A strict-correlation bound on the ground state of three electrons hopping on 9 sites of a simple cubic lattice

A finite lattice model has three spin-½ electrons, at most two per site. The sites are A (1,1,0), B (0,0,1), C (1,0,1), D (2,0,1), E (1,1,1), F (2,1,1), G (1,0,2), H (1,1,2), J (2,1,2). The Coulomb pair energy 60/r is rounded to w = 60, 42, 35, 30, 27, 24 at squared distances r² = 1, 2, 3, 4, 5, 6. A pair on one site has w = 90. An attraction −w to each of A and C (−90 on the site itself) gives the rounded site energies v = A −132, B −95, C −132, D −95, E −120, F −84, G −87, H −72, J −62. With n_i counting the particles on site i, the Hamiltonian is Ĥ = T + Σ v_i n_i + W, where W is the total repulsion and T hops with amplitude −t = −20 along the bonds AE, BC, CD, CE, CG, DF, EF, EH, FJ, GH, HJ. E₀ is its lowest eigenvalue.

Bounds are rounded outwards (lower ones down, upper ones up). Gaps come from the printed numbers.

The pair energies are
   A  B  C  D  E  F  G  H  J
A 90 35 42 35 60 42 27 30 27
B    90 60 30 42 27 42 35 24
C       90 60 60 42 60 42 35
D          90 42 60 42 35 42
E             90 60 42 60 42
F                90 35 42 60
G                   90 60 42
H                      90 60
J                         90

Upper bounds. Without hopping, a best configuration (list of occupied sites) is AAC, with repulsion 90 + 42 + 42 = 174 and site energy −396, so E₀ ≤ −222. A trial vector from diagonalizing 324 states of least |S_z| gives E₀ ≤ −323.35, with ⟨n⟩ = A 0.89, B 0.15, C 0.79, D 0.22, E 0.41, F 0.15, G 0.20, H 0.13, J 0.05 (rounding makes them total 2.99). Gaps are relative to the 101.35 that hopping gains.

Lower bounds. For any potential u, Ĥ = (T + Σ (v_i + u_i) n_i) + (W − Σ u_i n_i). The first part describes free fermions, and is at least the sum of its lowest filled levels, which are rounded down here. The second is classical, and is at least its minimum over the 156 configurations.
1. Take u = 0. The filled levels sum to −2·168.05 − 141.20 = −477.30. The classical minimum is 86, at ABJ. So E₀ ≥ −391.30 (gap 67%).
2. Take u = −v, which leaves bare hopping. The filled levels sum to −2·55.90 − 25.66 = −137.46. The classical minimum is 174 − 396 = −222, at AAC (tied with 9 others). So E₀ ≥ −359.46 (gap 36%).
3. Take the mean field of the trial occupations, Σ_{j≠i} w_ij ⟨n_j⟩ + 45⟨n_i⟩, rounded and shifted: u = (19, 18, 36, 25, 53, 26, 19, 16, 0). The filled levels sum to −2·133.80 − 116.60 = −384.20. The classical minimum is 114 − 96 = 18, at BDE. So E₀ ≥ −366.20 (gap 42%).
4. Maximize over u, which is Kohn–Sham theory with the strictly correlated functional, and round: u = (38, 18.5, 58, 29.5, 58, 22, 25, 10, 0). The filled levels sum to −2·123.20 − 99.96 = −346.36. The classical minimum is 162 − 154 = 8, at ACE (tied with ACF, ACG, ACH, ACJ, AEG and BDE). So E₀ ≥ −338.36 (gap 15%).

Before u is rounded, mixtures of the free ground states and of the classical minima share one density, A 0.79, B 0.21, C 0.66, D 0.21, E 0.50, F 0.20, G 0.17, H 0.19, J 0.08 (uncertified; rounding makes them total 3.01). The determinant of the filled levels is itself a trial state, with energy at most −316.8. The gap of 15.01 has two sources: the trial vector lies 4.04 above step 4's sum of levels and 10.97 above its classical minimum. Eight of the vector's likeliest configurations are
configuration | repulsion W | Σu | W − Σu above its minimum | probability
ACE | 42 + 60 + 60 = 162 | 154 | 0 | 0.131
ACC | 42 + 42 + 90 = 174 | 154 | 12 | 0.105
ACD | 42 + 35 + 60 = 137 | 125.5 | 3.5 | 0.074
ACG | 42 + 27 + 60 = 129 | 121 | 0 | 0.069
ACF | 42 + 42 + 42 = 126 | 118 | 0 | 0.067
ACH | 42 + 30 + 42 = 114 | 106 | 0 | 0.063
ABC | 35 + 42 + 60 = 137 | 114.5 | 14.5 | 0.037
ADE | 35 + 60 + 42 = 137 | 125.5 | 3.5 | 0.035

Changing the hopping, with u optimized anew and each gap relative to that hopping's gain:
t | E₀ ≥, with u = 0 | E₀ ≥, best u | E₀ ≤ | gap
1 | −310.5 | −227.64 | −225.66 | 54%
3 | −313.8 | −238.92 | −233.98 | 41%
10 | −339.6 | −278.43 | −268.12 | 22%
20 | −391.3 | −338.36 | −323.35 | 15%
30 | −450.0 | −400.31 | −382.70 | 11%
100 | −909.3 | −866.54 | −843.65 | 3.7%